Spectral gap of a quantum graph with eleven vertices and 18 wires

The wires are AB, AD, AF, BC, BD, BH, CG, CI, DE, EF, EH, FG, FH, FI, GJ, HI, IJ, JK of length 1. The Hamiltonian is −d²/dx², with ψ continuous and outgoing slopes that add up to zero at each vertex, so λ₁ = 0. Bound the gap λ₂. How far does it rise when two vertices are merged?

Bounds are rounded outwards (lower ones down, upper ones up). Percentages and ratios come from the printed bounds.

Cutting JK disconnects the graph, so rearrangement compares it only with an interval of the same length 18 (Nicaise): λ₂ ≥ π²/324 ≥ 0.0304.

From above, take ψ linear on each wire, with A = −4, B = −3, C = 2, D = −5, E = −4, F = −1, G = 4, H = −2, I = 3, J = 9, K = 12.

wire | ℓ | ∫ψ′² | ∫ψ | ∫ψ²
AB | 1 | 1 | −7/2 | 37/3
AD | 1 | 1 | −9/2 | 61/3
AF | 1 | 9 | −5/2 | 7
BC | 1 | 25 | −1/2 | 7/3
BD | 1 | 4 | −4 | 49/3
BH | 1 | 1 | −5/2 | 19/3
CG | 1 | 4 | 3 | 28/3
CI | 1 | 1 | 5/2 | 19/3
DE | 1 | 1 | −9/2 | 61/3
EF | 1 | 9 | −5/2 | 7
EH | 1 | 4 | −3 | 28/3
FG | 1 | 25 | 3/2 | 13/3
FH | 1 | 1 | −3/2 | 7/3
FI | 1 | 16 | 1 | 7/3
GJ | 1 | 25 | 13/2 | 133/3
HI | 1 | 25 | 1/2 | 7/3
IJ | 1 | 36 | 6 | 39
JK | 1 | 9 | 21/2 | 111
all | 18 | 197 | 5/2 | 968/3

With its mean removed, λ₂ ≤ 197/(968/3 − (5/2)²/18) = 14184/23207 ≤ 0.6112.

On all such functions, ∫ψ′² − 0.6∫ψ² has the diagonal (2.4, 3.2, 2.4, 2.4, 2.4, 4, 2.4, 3.2, 3.2, 2.4, 0.8) and the off-diagonals −1.1 for ℓ = 1. Of its pivots 2.40, 2.70, 1.95, 0.722, 0.723, −5.85, 3.31, 7.76, 3.54, 1.53, 0.010, one is negative, so these functions' gap exceeds 0.6. The rest of a general ψ vanishes at the vertices, adds its energy without a cross term, and costs at least π². By Cauchy–Schwarz, 1/λ₂ ≤ 1/0.6 + 1/π², so λ₂ ≥ 0.5656. Dividing the wires into equal elements, the same two arguments give:

length | nodes | lower | upper | width/upper | time
1 | 11 | 0.569 | 0.605 | 6.0% | 2 ms
1/2 | 29 | 0.5748 | 0.5834 | 1.5% | 2 ms
1/4 | 65 | 0.5760 | 0.5782 | 0.38% | 6 ms
1/8 | 137 | 0.57633 | 0.57687 | 0.094% | 10 ms

On a wire of length ℓ, a solution of energy k² is fixed by its end values, which allows an exact count. The number of levels below k² is Σ⌊kℓ/π⌋ plus the number of negative Gaussian pivots of the vertex matrix with diagonal Σ cot kℓ and off-diagonals −1/sin kℓ.

Here every kℓ is below π, so only the pivots count.

k | pivots, A to K | count
0.75923 | 3.16, 3.55, 2.57, 0.933, 0.898, −8.81, 4.26, 10.0, 4.64, 2.00, 4.4×10⁻⁶ | 1
0.75924 | 3.16, 3.55, 2.57, 0.933, 0.898, −8.82, 4.26, 10.0, 4.64, 2.00, −4.5×10⁻⁵ | 2

The count alone gives 0.576430 ≤ λ₂ ≤ 0.576446, and its lower bound is 19 times the first one.

Merging is one constraint, so the new gap lies between λ₂ and λ₃. The same count gives λ₃ ≤ 1.415, and is repeated for eight of the 55 pairs, starting where the trial ψ differs most.

merged | trial ψ at its vertices | new λ₂ ≥ | new λ₂ ≤ | change of midpoint
D with K | −5, 12 | 1.1432 | 1.1433 | +98%
E with J | −4, 9 | 1.0904 | 1.0905 | +89%
I with K | 3, 12 | 0.70522 | 0.70523 | +22%
C with D | 2, −5 | 0.70564 | 0.70565 | +22%
I with J | 3, 9 | 0.72555 | 0.72557 | +26%
F with I | −1, 3 | 0.64517 | 0.64518 | +12%
B with D | −3, −5 | 0.59243 | 0.59244 | +2.8%
B with H | −3, −2 | 0.58732 | 0.58733 | +1.9%

Among these, the largest rise is 98%, for D with K.